Weighted clusters for the transverse-field Ising ferromagnet on the stacked honeycomb lattice, J = (−1, −1), h = 2

Spins 1/2 with Pauli matrices X, Y, Z sit on the infinite stacked honeycomb lattice (identical layers directly above each other). Its 3D cell has two sites (A1, A2), and A2(−1,0,0) is A2 shifted by (−1,0,0) cells. Each cell's five bonds form two symmetry classes:
class 1, J₁ = −1: A1–A2, A1–A2(−1,0,0), A1–A2(0,−1,0) (in a layer, making sheets)
class 2, J₂ = −1: A1–A1(0,0,1), A2–A2(0,0,1) (between layers, making chains)
H = Σ J ZᵢZⱼ − h Σ Xᵢ counts each bond once, with h = 2. Bound the ground-state energy per site, e.

Bounds are rounded outwards (lower ones down, upper ones up). Gaps and percentages come from the printed numbers.

Let z₁, z₂ be the means of ⟨ZZ⟩ over each class and x that of ⟨X⟩ over the sites. Then e = −1.5 z₁ − z₂ − 2x. A site's X term anticommutes with its half of its bonds, of norm 2.5. Their squares add, so e ≥ −√(2² + 2.5²) ≥ −3.2016.

Any state bounds e from above. These repeat a unit along the given cell vectors, perhaps with commuting or disjoint gates on top, so that interval arithmetic can evaluate them on the infinite lattice.
optimized unit | repeated by | e ≤
two unentangled spins | (1,0,0) (0,1,0) (0,0,1) | −2.9 + 10⁻⁶
two spins with 5 commuting gates exp(−iθSᶻSᶻ), one a bond, in local axes | (1,0,0) (0,1,0) (0,0,1) | −2.9040
one 16-site cluster | (1,0,2) (1,0,−2) (1,−2,1) | −2.9024
one 16-site cluster joined by four 4-site gates | (1,0,2) (1,0,−2) (1,−2,1) | −2.9037

For Anderson's cluster bound, spread one cell's total couplings, −3 for z₁, −2 for z₂ and −4 for x, over the matching terms in a cluster, to make an operator W. Averaged over its symmetry copies, ⟨W⟩ = 2e in the ground state, so e ≥ λ/2 for its lowest eigenvalue λ. The weights can be tuned, and other terms added with weights that cancel over equivalent places, since neither changes that average. These are six of 42 clusters tried with tuned weights, each the best trade-off of bound and simplicity in its size range, except V, picked as a weaker contrast:
I, A1 with four of its five neighbours: A1, A2(−1,0,0), A2(0,−1,0), A1(0,0,1), A1(0,0,−1)
II, A1 with its five neighbours: A1, A1(0,0,1), A1(0,0,−1), A2, A2(−1,0,0), A2(0,−1,0)
III, a class-2 bond with six of its eight neighbours: A1, A1(0,0,1), A2, A2(−1,0,0), A2(0,−1,0), A2(0,0,1), A2(−1,0,1), A2(0,−1,1)
IV, a class-2 bond with its eight neighbours: A1, A1(0,0,1), A1(0,0,−1), A1(0,0,2), A2, A2(−1,0,0), A2(0,−1,0), A2(0,0,1), A2(−1,0,1), A2(0,−1,1)
V, a class-1 bond with four of its eight neighbours and four further sites: A1, A2, A1(0,0,1), A1(0,0,−1), A2(0,0,1), A2(0,0,−1), A1(0,0,2), A1(0,0,−2), A2(0,0,2), A2(0,0,−2)
VI, a class-1 hexagon with eight of its 18 neighbours: A1, A2, A1(1,0,0), A2(1,−1,0), A1(1,−1,0), A2(0,−1,0), A1(0,0,1), A1(0,0,−1), A1(1,0,1), A1(1,0,−1), A2(0,−1,1), A2(0,−1,−1), A2(1,−1,1), A2(1,−1,−1)

The table has certified lower bounds on e, with the number of free weights in brackets. The gap is from a row's best bound to the best trial state's energy, relative to that energy's magnitude, 2.9040.
cluster | sites | bonds by class | equal weights | tuned weights | added pair terms | added three-site terms | gap | seconds
I | 5 | 2+2 | −3.0578 | −2.9320 (2) | none free | none free | 0.96% | <0.1
II | 6 | 3+2 | −3.0524 | −2.9173 (2) | none free | none free | 0.46% | 0.2
III | 8 | 6+4 | −2.9480 | −2.9120 (2) | −2.9110 (4) | −2.9108 (11) | 0.23% | 0.5
IV | 10 | 6+6 | −3.0154 | −2.9075 (4) | −2.9056 (11) | −2.9053 (41) | 0.045% | 2
V | 10 | 5+8 | −2.9320 | −2.9194 (5) | −2.9192 (20) | −2.9192 (118) | 0.52% | 3
VI | 14 | 10+8 | −2.9456 | −2.9086 (4) | −2.9065 (26) | not run | 0.086% | 20
On IV, tuned weights close 97% of the gap from −3.0154, added pair terms 1.7% and added three-site terms 0.27%. The 8 sites of III beat the 10 of V by 0.0084.

Number the sites of II from 1 to 6. Each row's terms share its weight evenly.
for | terms | equal weight | mean in a ground state of that W | tuned weight
z₁ | 1–4, 1–5, 1–6 | −3 | 0.790 | −3
z₂ | 1–2, 1–3 | −2 | 0.790 | −2
x | 1 | −2/3 | 0.233 | −2.1
x | 2, 3 | −4/3 | 0.600 | −0.8
x | 4, 5, 6 | −2 | 0.600 | −1.1
Equal weights let x be 0.233 on site 1 but 0.600 on the equivalent site 4. Tuning gives these two terms the weights −2.1 and −0.37, and both means become 0.441 in a mixture of the tuned W's lowest states. With these rounded weights, interval Cholesky factorization proves W ≥ −5.8351, so e ≥ −2.9176. The table's −2.9173 comes from a separate certificate, with the weights tuned to seven decimals.

The best lower bound is the table's entry for IV with added three-site terms, whose certificate isn't printed. So −2.9053 ≤ e ≤ −2.9040. Quantum Monte Carlo on 864 sites at temperature 1/10 gives an uncertified −2.9054 ± 0.0005, which is 0.0001 below the lower bound, but within its error of it.

Retuning cluster IV, without added terms, at other values of h gives these bounds, beside its uncertified means:
h | e ≥ | z₁ | z₂ | x
0.5 | −2.5251 | 0.99 | 0.99 | 0.10
1 | −2.6005 | 0.96 | 0.96 | 0.20
1.5 | −2.7272 | 0.91 | 0.91 | 0.31
2.5 | −3.1467 | 0.72 | 0.71 | 0.54
3 | −3.4541 | 0.56 | 0.55 | 0.69
4 | −4.2552 | 0.29 | 0.28 | 0.88
Used as a trial state at another h, the original ground state has energy e + (−x)(h − 2), which can't be below that row's bound. Since e ≤ −2.9040, h = 2.5 gives x ≤ (−3.1467 + 2.9040)/(−0.5) ≤ 0.486 and h = 1.5 gives x ≥ (−2.7272 + 2.9040)/0.5 ≥ 0.353.